Li₃Be¹²⁺ as two crossed pairs: a lower bound from the local energy of a combination of Slater functions

An electron moves around these fixed nuclei, with positions (x, y, z) in bohr:
  1: charge 4 at (0.37, 0, 0.45)
  2: charge 3 at (−0.13, 0.5, −0.75)
  3: charge 3 at (−0.13, −0.5, −0.75)
  4: charge 3 at (−0.63, 0, 0.45)
E is the ground-state energy. In atomic units, without the constant repulsion between the nuclei, H = −∇²/2 + V, where V is the sum over the nuclei of −(charge)/(distance from the nucleus). Write Δ for ∇².
A variational calculation with many Gaussians gives E ≈ −15.67 (computed). The task is to prove a lower bound without a basis set.

Terms that are alike share a coefficient, and are written as sums:
  Σ is over all the nuclei
  Σ_B is over nuclei 2 and 3
  Σ_C is over nucleus 4
  Σ_K is over the pair (1, 4), 1.0 apart
  Σ_L is over the pair (2, 3), 1.0 apart
  Σ_M is over the pairs (1, 2) and (1, 3), 1.4 apart
  Σ_N is over the pairs (2, 4) and (3, 4), 1.4 apart
  Σ_T is over the triple (1, 2, 3)
  Σ_U is over the triples (1, 2, 4) and (1, 3, 4)
Inside a sum, a, b and d are the electron's distances from the first, second and third nucleus. So |∇a| = 1 and Δa = 2/a, and c = ∇a·∇b is the cosine of the angle between the directions to the two nuclei. Also r² = x² + y² + z².

For a positive function P, which may have cusps but no kink across a surface, the local energy of φ = P is
  W = Hφ/φ = V − ΔP/(2P).
For any state ψ, integration by parts gives ⟨ψ|H − W|ψ⟩ = ∫|∇ψ − ψ∇φ/φ|²/2 ≥ 0, so E ≥ inf W (Barta's inequality). If P is a linear combination of fixed functions, W ≥ a given bound is one linear constraint on the coefficients for each point, so the best bound comes from linear programs, and needs no integrals. Only a few constraints are active. Adding a multiple of f to P changes W at the rate ((V − W)f − Δf/2)/P. The sum of these rates, weighted by the active constraints' Lagrange multipliers, is the rate at which the best bound starts to change, so it gives the coefficient's sign. The exception is an f that outgrows P far away, as a negative coefficient would then make P negative. Limits are for ε → 0⁺. Where W diverges, the constraint is that its leading coefficient is not negative, and the rates are those of that coefficient. The rates use the printed coefficients. Multipliers and optimized values are only computed. The multipliers add up to 1, apart from those where W diverges, and negligible ones are left out. “Proved” means that P > 0 and W ≥ the bound were verified for all configurations by interval arithmetic on boxes, with 1/r as a coordinate far away, and with each pole bounded through its coefficient. Proved bounds are rounded down, and the gaps and their percentages come from the bounds and E as printed.

Far away, W tends to −k²/2 if P falls off as exp(−kr), so the bound can only approach E if k ≤ √(−2E) ≈ 5.60. Start with equal orbitals on all the nuclei, P = Σ(exp(−4.7a)). At a nucleus, W has a pole with coefficient 4.7/P minus the charge. For one nucleus of each kind:
  nucleus 1: P ≈ 1.012, coefficient 0.644
  nucleus 2: P ≈ 1.012, coefficient 1.644
  nucleus 4: P ≈ 1.012, coefficient 1.644
No pole is negative, and E ≥ −21.8 is proved, which leaves a gap of 6.1 to the computed E. W is lowest at (−0.08, 0, −0.11), 0.72 from nucleus 1, which is constraint (1).

Each new term comes from a scan of simple ones, with exponents and constants sized from the variational calculation. Every candidate in turn is added, with all the coefficients roughly optimized, and is set aside if that fails or makes them very large. One of the rest is picked by how close its bound comes to the computed E, with a penalty for a long formula. The other candidates shown are sampled afterwards, favouring those that gain, but leaving out any that beat it or nearly tie. Pairs of the candidates shown are tried too, though some may be skipped. A pair is kept only if it looks clearly better than those tried that include the term picked and have no tiny coefficient. The search also tries dropping a term that it added earlier. These tries are reported only when they are adopted.

Round 1. About 150 candidates are tried for a term βf, including these:
  f = Σ_L(ab exp(−3a − 3b)), Δf = Σ_L((2a/b + 2b/a − 6a(2 + c) − 6b(2 + c) + 2c + 18ab(1 + c)) exp(−3a − 3b)).
  f = Σ_B(exp(−4.7a)/(1 + a)), Δf = Σ_B((−9.4/(a(1 + a)) + 22.09/(1 + a) − 2/(a(1 + a)²) + 9.4/(1 + a)² + 2/(1 + a)³) exp(−4.7a)).
  f = Σ_U((a + b + d) exp(−1.6a − 1.6b − 1.6d)).
  f = Σ_N(exp(−3.76a − 0.94b)), Δf = Σ_N((−7.52/a − 1.88/b + 0.8836(17 + 8c)) exp(−3.76a − 0.94b)).
  f = Σ_M((a + b) exp(−2.35a − 2.35b)), Δf = Σ_M((2/a − 4.7(a + b)/a + 2/b − 4.7(a + b)/b − 9.4(1 + c) + 11.045(1 + c)(a + b)) exp(−2.35a − 2.35b)). It outgrows P far away, so β ≥ 0.
  f = Σ_M((b² − a²) exp(−6b)), Δf = Σ_M((12a²/b − 36b − 36a² + 24ac + 36b²) exp(−6b)).
  f = Σ_N((a² − b²) exp(−6a)), Δf = Σ_N((−36a + 12b²/a + 36a² − 36b² + 24bc) exp(−6a)).
With all the coefficients optimized again:
  f | rate at (1) | best β | bound
  Σ_L(ab exp(−3a − 3b)) | 0.34 | 18 | −21.0
  Σ_B(exp(−4.7a)/(1 + a)) | −0.59 | −0.62 | −21.3
  Σ_U((a + b + d) exp(−1.6a − 1.6b − 1.6d)) | 9.9 | 1.8 | −18.3
  Σ_N(exp(−3.76a − 0.94b)) | 2.2 | 2.7 | −20.9
  Σ_M((a + b) exp(−2.35a − 2.35b)) | 7.0 | 2.6 | −18.9
  Σ_M((b² − a²) exp(−6b)) | 2.1 | 0.29 | −21.3
  Σ_N((a² − b²) exp(−6a)) | 2.1 | 0.29 | −21.3
Keep Σ_U((a + b + d) exp(−1.6a − 1.6b − 1.6d)), so that P = Σ(exp(−4.7a)) + β Σ_U((a + b + d) exp(−1.6a − 1.6b − 1.6d)).
With β = 1.8, E ≥ −18.4 is proved, which leaves a gap of 2.7.
At the optimum, the active constraints are:
  (1) (−0.12, 0, −0.73), 0.50 from nuclei 2 and 3: multiplier 0.74
  (2) (0.23, 0, 0.39), 0.15 from nucleus 1: multiplier 0.26

Round 2. About 140 candidates are tried for a term γf, including these:
  f = Σ_K(exp(−4.7a)/(1 + b)), Δf = Σ_K((−9.4/(a(1 + b)) + 22.09/(1 + b) − 2/(b(1 + b)²) + 9.4c/(1 + b)² + 2/(1 + b)³) exp(−4.7a)).
  f = Σ_K(exp(−4.7a)/(0.3 + b)), Δf = Σ_K((−9.4/(a(0.3 + b)) + 22.09/(0.3 + b) − 2/(b(0.3 + b)²) + 9.4c/(0.3 + b)² + 2/(0.3 + b)³) exp(−4.7a)).
  f = Σ_M(exp(−4.7a − 2.35b)), Δf = Σ_M((−9.4/a − 4.7/b + 5.5225(5 + 4c)) exp(−4.7a − 2.35b)).
  f = Σ_K(b² exp(−4.7a)), Δf = Σ_K((6 − 9.4b²/a + 22.09b² − 18.8bc) exp(−4.7a)). It outgrows P far away, so γ ≥ 0.
  f = Σ_T(abd exp(−1.6a − 1.6b − 1.6d)).
With all the coefficients optimized again:
  f | rates at (1), (2) | weighted sum | best γ | bound
  Σ_K(exp(−4.7a)/(1 + b)) | −0.030, 2.3 | 0.58 | 7.3 | −17.52
  Σ_K(exp(−4.7a)/(0.3 + b)) | −0.047, 4.4 | 1.1 | 4.7 | −17.75
  Σ_M(exp(−4.7a − 2.35b)) | −0.022, 0.61 | 0.14 | 1.7 | −18.22
  Σ_K(b² exp(−4.7a)) | −0.047, −5.1 | −1.4 | no gain (meaning under about 1% of what is left to gain)
  Σ_T(abd exp(−1.6a − 1.6b − 1.6d)) | 0.12, −0.19 | 0.039 | no gain
Keep Σ_K(exp(−4.7a)/(1 + b)), so that P = Σ(exp(−4.7a)) + β Σ_U((a + b + d) exp(−1.6a − 1.6b − 1.6d)) + γ Σ_K(exp(−4.7a)/(1 + b)).
With γ = 7 and β = 7.6, E ≥ −17.53 is proved, which leaves a gap of 1.9.

Round 3. So far k = 4.7. Try other values in P = Σ(exp(−ka)) + β Σ_U((a + b + d) exp(−ka/3 − kb/3 − kd/3)) + γ Σ_K(exp(−ka)/(1 + b)), with k/3 rounded up to two digits, optimizing the coefficients for each:
  k = 4: −20.51
  k = 4.4: −17.33
  k = 4.7: −17.52
  k = 4.8: −17.56
  k = 5.2: −18.33
  k = 5.5: −19.01
Keep k = 4.4, so that P = Σ(exp(−4.4a)) + β Σ_U((a + b + d) exp(−1.5a − 1.5b − 1.5d)) + γ Σ_K(exp(−4.4a)/(1 + b)).
With γ = 8 and β = 4.3, E ≥ −17.36 is proved, which leaves a gap of 1.7.
At the optimum, the active constraints are:
  (1) (−0.11, 0, −0.76), 0.50 from nuclei 2 and 3: multiplier 0.86
  (2) (0.45, 0, 0.41), 0.089 from nucleus 1: multiplier 0.1
  (3) (−0.57, 0, 0.42), 0.067 from nucleus 4: multiplier 0.04

Round 4. About 140 candidates are tried for a term δf, including these:
  f = Σ_K(a² exp(−4.4b)), Δf = Σ_K((6 − 8.8a²/b + 19.36a² − 17.6ac) exp(−4.4b)). It outgrows P far away, so δ ≥ 0.
  f = Σ_M((b − a) exp(−4.4b)), Δf = Σ_M((−2/a + 2/b − 17.6 + 8.8a/b − 19.36a + 19.36b + 8.8c) exp(−4.4b)).
  f = Σ_T(exp(−1.5a − 1.5b − 1.5d)).
  f = Σ_K(exp(−2.2a − 2.2b)/(a + b)), Δf = Σ_K((−4.4/(a(a + b)) − 4.4/(b(a + b)) + 9.68(1 + c)/(a + b) − 2/(a(a + b)²) − 2/(b(a + b)²) + 8.8(1 + c)/(a + b)² + 4(1 + c)/(a + b)³) exp(−2.2a − 2.2b)).
With all the coefficients optimized again:
  f | rates at (1), (2), (3) | weighted sum | best δ | bound
  Σ_K(a² exp(−4.4b)) | −0.035, −0.0060, 3.6 | 0.11 | no gain
  Σ_M((b − a) exp(−4.4b)) | 1.7, −0.045, −0.050 | 1.5 | 0.31 | −16.97
  Σ_T(exp(−1.5a − 1.5b − 1.5d)) | 0.39, −0.075, −0.11 | 0.32 | 4.8 | −16.86
  Σ_K(exp(−2.2a − 2.2b)/(a + b)) | −0.019, −0.29, 0.99 | −0.0057 | no gain
Keep Σ_T(exp(−1.5a − 1.5b − 1.5d)), so that P = Σ(exp(−4.4a)) + β Σ_U((a + b + d) exp(−1.5a − 1.5b − 1.5d)) + γ Σ_K(exp(−4.4a)/(1 + b)) + δ Σ_T(exp(−1.5a − 1.5b − 1.5d)).
With δ = 5, γ = 5 and β = 1.7, E ≥ −16.88 is proved, which leaves a gap of 1.2.
At the optimum, the active constraints are:
  (1) (0.42, 0, 0.18), 0.27 from nucleus 1: multiplier 0.83
  (2) (−0.34, 0, 0.31), 0.32 from nucleus 4: multiplier 0.17

Round 5. About 140 candidates are tried for a term ηf, including these:
  f = Σ_M(exp(−4.4a)/(0.3 + b)), Δf = Σ_M((−8.8/(a(0.3 + b)) + 19.36/(0.3 + b) − 2/(b(0.3 + b)²) + 8.8c/(0.3 + b)² + 2/(0.3 + b)³) exp(−4.4a)).
  f = Σ_M(exp(−4.4a)/(1 + b)), Δf = Σ_M((−8.8/(a(1 + b)) + 19.36/(1 + b) − 2/(b(1 + b)²) + 8.8c/(1 + b)² + 2/(1 + b)³) exp(−4.4a)).
  f = Σ_M(exp(−4.4a − 2.2b)), Δf = Σ_M((−8.8/a − 4.4/b + 4.84(5 + 4c)) exp(−4.4a − 2.2b)).
  f = Σ_K((a − b) exp(−4.4a)), Δf = Σ_K((2/a − 2/b − 17.6 + 8.8b/a + 19.36a − 19.36b + 8.8c) exp(−4.4a)).
With all the coefficients optimized again:
  f | rates at (1), (2) | weighted sum | best η | bound
  Σ_M(exp(−4.4a)/(0.3 + b)) | 0.90, −0.47 | 0.67 | 0.50 | −16.61
  Σ_M(exp(−4.4a)/(1 + b)) | 0.49, −0.32 | 0.35 | 0.95 | −16.60
  Σ_M(exp(−4.4a − 2.2b)) | 0.23, −0.057 | 0.18 | 1.4 | −16.68
  Σ_K((a − b) exp(−4.4a)) | −0.19, 0.38 | −0.093 | no gain
Keep Σ_M(exp(−4.4a)/(1 + b)), so that P = Σ(exp(−4.4a)) + β Σ_U((a + b + d) exp(−1.5a − 1.5b − 1.5d)) + γ Σ_K(exp(−4.4a)/(1 + b)) + δ Σ_T(exp(−1.5a − 1.5b − 1.5d)) + η Σ_M(exp(−4.4a)/(1 + b)).
With η = 1, δ = 2.5, γ = 3 and β = 2.4, E ≥ −16.63 is proved, which leaves a gap of 0.96.
At the optimum, the active constraints are:
  (1) (−0.33, 0, 0.39), 0.31 from nucleus 4: multiplier 0.57
  (2) (0.49, 0, 0.4), 0.13 from nucleus 1: multiplier 0.29
  (3) (−0.17, 0, −0.79), 0.50 from nuclei 2 and 3: multiplier 0.14

Round 6. About 140 candidates are tried for a term ζf, including these:
  f = exp(−6√(0.3 + r²)), Δf = (36r²/(0.3 + r²) + 6r²/((0.3 + r²)√(0.3 + r²)) − 18/√(0.3 + r²)) exp(−6√(0.3 + r²)).
  f = z exp(−4.4√(0.3 + r²))/(0.3 + r²), Δf = (−22z/((0.3 + r²)√(0.3 + r²)) − 10z/(0.3 + r²)² + 19.36r²z/(0.3 + r²)² + 22r²z/((0.3 + r²)²√(0.3 + r²)) + 8r²z/(0.3 + r²)³) exp(−4.4√(0.3 + r²)).
  f = Σ_N((a + b)² exp(−2.2a − 2.2b)), Δf = Σ_N((4(a + b)/a − 4.4(a + b)²/a + 4(a + b)/b − 4.4(a + b)²/b + 4(1 + c) − 17.6(1 + c)(a + b) + 9.68(1 + c)(a + b)²) exp(−2.2a − 2.2b)). It outgrows P far away, so ζ ≥ 0.
  f = Σ_N(exp(−3a − 3b)), Δf = Σ_N((−6/a − 6/b + 18 + 18c) exp(−3a − 3b)).
  f = Σ_B(exp(−6a)), Δf = Σ_B((36 − 12/a) exp(−6a)).
  f = Σ_C(a² exp(−6a)), Δf = Σ_C((6 − 36a + 36a²) exp(−6a)).
  f = Σ_K(exp(−2.2a − 2.2b)), Δf = Σ_K((−4.4/a − 4.4/b + 9.68(1 + c)) exp(−2.2a − 2.2b)).
With all the coefficients optimized again:
  f | rates at (1), (2), (3) | weighted sum | best ζ | bound
  exp(−6√(0.3 + r²)) | −0.025, −0.071, −0.038 | −0.040 | −0.63 | −16.58
  z exp(−4.4√(0.3 + r²))/(0.3 + r²) | 0.16, −0.12, 0.033 | 0.061 | 0.48 | −16.57
  Σ_N((a + b)² exp(−2.2a − 2.2b)) | 0.016, −0.50, 0.51 | −0.064 | no gain
  Σ_N(exp(−3a − 3b)) | 0.055, −0.014, −0.034 | 0.023 | 2.0 | −16.58
  Σ_B(exp(−6a)) | −0.021, −0.0075, −1.5 | −0.22 | −0.32 | −16.53
  Σ_C(a² exp(−6a)) | 0.091, −0.018, −0.0096 | 0.045 | 1.0 | −16.56
  Σ_K(exp(−2.2a − 2.2b)) | 0.84, −0.35, −0.036 | 0.37 | 2.7 | −16.29
Keep Σ_K(exp(−2.2a − 2.2b)), so that P = Σ(exp(−4.4a)) + β Σ_U((a + b + d) exp(−1.5a − 1.5b − 1.5d)) + γ Σ_K(exp(−4.4a)/(1 + b)) + δ Σ_T(exp(−1.5a − 1.5b − 1.5d)) + η Σ_M(exp(−4.4a)/(1 + b)) + ζ Σ_K(exp(−2.2a − 2.2b)).
With ζ = 3, η = 4, δ = 4.5, γ = 3 and β = 1.75, E ≥ −16.3 is proved, which leaves a gap of 0.63.

In all, P = Σ(exp(−4.4a)) + 1.75 Σ_U((a + b + d) exp(−1.5a − 1.5b − 1.5d)) + 3 Σ_K(exp(−4.4a)/(1 + b)) + 4.5 Σ_T(exp(−1.5a − 1.5b − 1.5d)) + 4 Σ_M(exp(−4.4a)/(1 + b)) + 3 Σ_K(exp(−2.2a − 2.2b))
gives E ≥ −16.3. The gap is 4.0% of the binding energy, −E.